Four spinless fermions in a box with two barriers, in one dimension

Four spinless fermions (ħ = m = 1) move in the continuum between hard walls at x = ±6, in the potential v(x) = 4χ[−2.25, −1.75] + 4χ[1.5, 2.5], where χ is 1 on its interval and 0 elsewhere. They have the Rydberg-dressed repulsion w(r) = 0.5/[1 + (r/2)⁶]. E is the lowest level, and E′ the second level.

Bounds, including those on one-particle levels, are rounded outwards (lower ones down, upper ones up). Tabulated gaps come from the printed numbers.

The lowest one-particle levels are:
orbital | free wavenumber | energy to first order in v | certified at least
1 | (1/12)π | 0.034 + 0.748 | 0.270
2 | (1/6)π | 0.137 + 0.742 | 0.322
3 | (1/4)π | 0.308 + 0.037 | 0.335
4 | (1/3)π | 0.548 + 0.717 | 1.080
5 | (5/12)π | 0.857 + 0.700 | 1.276
6 | (1/2)π | 1.234 + 0.138 | 1.338
7 | (7/12)π | 1.679 + 0.660 | 2.427
Dropping w gives E ≥ 0.270 + 0.322 + 0.335 + 1.080 = 2.007.

A preliminary trial state gives E ≤ 2.49. Bazley's inequality w ≥ P[P(w + c)⁻¹P]⁻¹P − c holds for any projection P and shift c > 0. If P keeps the orbital products with energy under the cutoff 2.49 + 6c, all others stay at or above 2.49, and a finite matrix gives the bound. Projected singly, the pairs in the orbitals (1,2,3,4), even or odd under exchange, would trade means for harmonic means:
pair | number | ⟨w⟩ | 1/⟨1/(w + 0.05)⟩ − 0.05
(1,2) odd | 1 | 0.154 − 0.124 ≈ 0.030 | 0.012
(1,3) odd | 1 | 0.081 − 0.060 ≈ 0.021 | 0.008
(1,4) odd | 1 | 0.262 − 0.058 ≈ 0.204 | 0.070
(2,3) odd | 1 | 0.176 − 0.160 ≈ 0.016 | 0.008
(2,4) odd | 1 | 0.155 − 0.013 ≈ 0.142 | 0.032
(3,4) odd | 1 | 0.086 − 0.005 ≈ 0.081 | 0.017
First order is about 2.007 + 0.030 + 0.021 + 0.204 + 0.016 + 0.142 + 0.081 ≈ 2.501. The cutoff 2.79 keeps three states and gives 2.337. The best trial state's main configurations in the first eight orbitals have these uncertified weights.
orbitals | energy | in that matrix's lowest state | in the best trial state
(1,2,3,4) | 0.270 + 0.322 + 0.335 + 1.080 = 2.007 | 0.9965 | 0.9836
(1,2,4,5) | 0.270 + 0.322 + 1.080 + 1.276 = 2.948 | left out | 0.0037
(1,3,4,6) | 0.270 + 0.335 + 1.080 + 1.338 = 3.023 | left out | 0.0032
(1,2,3,5) | 0.270 + 0.322 + 0.335 + 1.276 = 2.203 | 0.0031 | 0.0022
(1,3,4,5) | 0.270 + 0.335 + 1.080 + 1.276 = 2.961 | left out | 0.0018
(1,2,3,6) | 0.270 + 0.322 + 0.335 + 1.338 = 2.265 | 0.0004 | 0.0016
(2,3,4,7) | 0.322 + 0.335 + 1.080 + 2.427 = 4.164 | left out | 0.0006
all others | – | under 0.0005 | 0.0033

Rayleigh–Ritz gives upper bounds, and gaps are relative to w's effect, 0.477.
c | cutoff | states | lower | upper | gap | time
0.05 | 2.79 | 3 | 2.33 | 2.51 | 38% | 50 ms
0.3 | 4.29 | 21 | 2.456 | 2.490 | 7.1% | 60 ms
0.5 | 5.49 | 57 | 2.4787 | 2.4844 | 1.2% | 70 ms
1 | 8.49 | 216 | 2.4825 | 2.4840 | 0.31% | 0.12 s
2 | 14.49 | 957 | 2.48341 | 2.48383 | 0.088% | 0.70 s
At the fixed cutoff 8.49, c = 0.05 gives 2.4788, c = 0.5 gives 2.4818, c = 1 gives 2.4825 and c = 1.1 gives only the omitted states' 8.49 − 6 × 1.1 = 1.89. Altogether 2.48341 ≤ E ≤ 2.48383. Even without w, the enclosures of the orbital energies would leave a gap of 0.00035.

The same method encloses the other states.
state | bound without w | main orbitals and weight | lower | upper | minus E
second level | 2.203 | (1,2,3,5), 93% | 2.68818 | 2.68855 | [0.20435, 0.20514]
third level | 2.265 | (1,2,3,6), 92% | 2.76036 | 2.76071 | [0.27653, 0.27730]

Other repulsions give:
w | E | E′ − E
0.05/[1 + (r/2)⁶] | [2.05838, 2.05875] | [0.19671, 0.19738]
0.125/[1 + (r/2)⁶] | [2.13127, 2.13167] | [0.19796, 0.19869]
0.25/[1 + (r/2)⁶] | [2.25081, 2.25130] | [0.19994, 0.20085]
0.75/[1 + (r/2)⁶] | [2.7070, 2.7083] | [0.2087, 0.2113]